A Jastrow factor for the transverse-field Ising model on a graph of six sites and seven bonds

Each site has a spin ½ with Pauli matrices X, Y, Z, and a string is a product of these. Enclose the lowest eigenvalue E₀ of
  (a) H = −3Z₁Z₂ − 3Z₂Z₃ − 3Z₂Z₄ − Z₃Z₄ − 3Z₃Z₅ − 3Z₄Z₅ − 3Z₅Z₆ − 3X₁ − X₂ − 3X₃ − 3X₄ − X₅ − 3X₆
  (b) H = Z₁Z₂ − Z₂Z₃ − Z₂Z₄ + Z₃Z₄ − Z₃Z₅ − Z₄Z₅ + Z₅Z₆ − 4X₁ − 2X₂ − 2X₃ − 2X₄ − 2X₅ − 4X₆

Bounds are rounded outwards (lower ones down, upper ones up). Percentages come from the rounded numbers as printed.

(a) Call a bond broken if its ZZ term is positive, and let ψ be the product of a factor x for each broken bond. No off-diagonal element of H is positive, so the least value of Hψ/ψ is a lower bound (Barta). Flipping a spin multiplies ψ by x for each of its bonds that breaks, and by 1/x for each that heals. Divide the size of each ZZ coupling into shares for its first and second site. Then Hψ/ψ is a sum over sites of a field term, the coefficient of X times those factors, and a bond term, the shares of the broken bonds minus those of the others. Each site can be minimized separately. Take
bond | x | shares of its two sites
1–2 | 1/2 | 5/2, 1/2
2–3 | 2/3 | 3/4, 9/4
2–4 | 2/3 | 1, 2
3–4 | 2/3 | 1/2, 1/2
3–5 | 2/3 | 2, 1
4–5 | 2/3 | 9/4, 3/4
5–6 | 1/2 | 1/2, 5/2
Each line names a site's bonds, and gives its field term plus its bond term for every pattern, in binary order with 1 for broken (00, 01, 10, 11 for two bonds):
  sites 1 (1–2) and 6 (5–6), x = (1/2), shares (5/2): −3/2 − 5/2, −6 + 5/2; least −4
  site 2 (1–2, 2–3, 2–4), x = (1/2, 2/3, 2/3), shares (1/2, 3/4, 1): −2/9 − 9/4, −1/2 − 1/4, −1/2 − 3/4, −9/8 + 5/4, −8/9 − 5/4, −2 + 3/4, −2 + 1/4, −9/2 + 9/4; least −89/36
  site 3 (2–3, 3–4, 3–5), x = (2/3, 2/3, 2/3), shares (9/4, 1/2, 2): −8/9 − 19/4, −2 − 3/4, −2 − 15/4, −9/2 + 1/4, −2 − 1/4, −9/2 + 15/4, −9/2 + 3/4, −81/8 + 19/4; least −23/4
  site 4 (2–4, 3–4, 4–5), x = (2/3, 2/3, 2/3), shares (2, 1/2, 9/4): −8/9 − 19/4, −2 − 1/4, −2 − 15/4, −9/2 + 3/4, −2 − 3/4, −9/2 + 15/4, −9/2 + 1/4, −81/8 + 19/4; least −23/4
  site 5 (3–5, 4–5, 5–6), x = (2/3, 2/3, 1/2), shares (1, 3/4, 1/2): −2/9 − 9/4, −8/9 − 5/4, −1/2 − 3/4, −2 + 1/4, −1/2 − 1/4, −2 + 3/4, −9/8 + 5/4, −9/2 + 9/4; least −89/36
So E₀ ≥ −4 − 89/36 − 23/4 − 23/4 − 89/36 − 4 = −220/9 ≥ −24.4445.

For an upper bound, take these blocks side by side (unnormalized, with Z = 1 on ↑):
  2|↑↓⟩ + 5|↓↓⟩ on sites 1 and 2, with ⟨X₁⟩ = 20/29, ⟨X₂⟩ = 0, ⟨Z₂⟩ = −1, ⟨Z₁Z₂⟩ = 21/29
  |↑⟩ + 5|↓⟩ on site 3, with ⟨X₃⟩ = 5/13, ⟨Z₃⟩ = −12/13
  |↑↓⟩ + 5|↓↓⟩ on sites 4 and 5, with ⟨X₄⟩ = 5/13, ⟨Z₄⟩ = −12/13, ⟨X₅⟩ = 0, ⟨Z₅⟩ = −1, ⟨Z₄Z₅⟩ = 12/13
  2|↑⟩ + 5|↓⟩ on site 6, with ⟨X₆⟩ = 20/29, ⟨Z₆⟩ = −21/29
A term's mean is the product of its parts' means in the blocks. This gives ⟨H⟩ = −3·(21/29) − 3·(−1)·(−12/13) − 3·(−1)·(−12/13) − (−12/13)·(−12/13) − 3·(−12/13)·(−1) − 3·(12/13) − 3·(−1)·(−21/29) − 3·(20/29) − 3·(5/13) − 3·(5/13) − 3·(20/29) ≤ −22.7194.

Hence −24.4445 ≤ E₀ ≤ −22.7194, a gap of 7.6% of the trial energy's depth below the spectrum's mean (at 0). Numerically (uncertified) E₀ ≈ −22.9100, so the lower bound has 89% of the slack.

(b) Take
bond | x | shares of its two sites
1–2 | 4/5 | 3/4, 1/4
2–3 | 4/5 | 3/4, 1/4
2–4 | 4/5 | 1/2, 1/2
3–4 | 6/7 | 1/2, 1/2
3–5 | 4/5 | 1/2, 1/2
4–5 | 4/5 | 1/4, 3/4
5–6 | 4/5 | 1/4, 3/4
The site terms are
  sites 1 (1–2) and 6 (5–6), x = (4/5), shares (3/4): −16/5 − 3/4, −5 + 3/4; least −17/4
  site 2 (1–2, 2–3, 2–4), x = (4/5, 4/5, 4/5), shares (1/4, 3/4, 1/2): −128/125 − 3/2, −8/5 − 1/2, −8/5, −5/2 + 1, −8/5 − 1, −5/2, −5/2 + 1/2, −125/32 + 3/2; least −13/5
  site 3 (2–3, 3–4, 3–5), x = (4/5, 6/7, 4/5), shares (1/4, 1/2, 1/2): −192/175 − 5/4, −12/7 − 1/4, −112/75 − 1/4, −7/3 + 3/4, −12/7 − 3/4, −75/28 + 1/4, −7/3 + 1/4, −175/48 + 5/4; least −69/28
  site 4 (2–4, 3–4, 4–5), x = (4/5, 6/7, 4/5), shares (1/2, 1/2, 1/4): −192/175 − 5/4, −12/7 − 3/4, −112/75 − 1/4, −7/3 + 1/4, −12/7 − 1/4, −75/28 + 1/4, −7/3 + 3/4, −175/48 + 5/4; least −69/28
  site 5 (3–5, 4–5, 5–6), x = (4/5, 4/5, 4/5), shares (1/2, 3/4, 1/4): −128/125 − 3/2, −8/5 − 1, −8/5, −5/2 + 1/2, −8/5 − 1/2, −5/2, −5/2 + 1, −125/32 + 3/2; least −13/5
So E₀ ≥ −17/4 − 13/5 − 69/28 − 69/28 − 13/5 − 17/4 = −652/35 ≥ −18.6286.

For an upper bound, take these blocks side by side:
  4|↑↑⟩ + 5|↑↓⟩ + 5|↓↑⟩ + 4|↓↓⟩ on sites 1 and 2, with ⟨X₁⟩ = ⟨X₂⟩ = 40/41, ⟨Z₂⟩ = 0, ⟨Z₁Z₂⟩ = −9/41
  3|↑↑↑⟩ + 2|↑↑↓⟩ + 3|↑↓↑⟩ + 3|↑↓↓⟩ + 3|↓↑↑⟩ + 3|↓↑↓⟩ + 2|↓↓↑⟩ + 3|↓↓↓⟩ on sites 3, 4 and 5, with ⟨X₃⟩ = ⟨X₄⟩ = ⟨X₅⟩ = 30/31, ⟨Z₃⟩ = ⟨Z₄⟩ = ⟨Z₅⟩ = 0, ⟨Z₃Z₄⟩ = −5/31, ⟨Z₃Z₅⟩ = ⟨Z₄Z₅⟩ = 5/31
  |↑⟩ + |↓⟩ on site 6, with ⟨X₆⟩ = 1, ⟨Z₆⟩ = 0
This gives ⟨H⟩ = −9/41 − 5/31 − 5/31 − 5/31 − 4·(40/41) − 2·(40/41) − 2·(30/31) − 2·(30/31) − 2·(30/31) − 4 ≤ −16.3634.

Hence −18.6286 ≤ E₀ ≤ −16.3634, a gap of 14% of the trial energy's depth below the spectrum's mean (at 0). Numerically E₀ ≈ −16.6601, so the lower bound has 87% of the slack.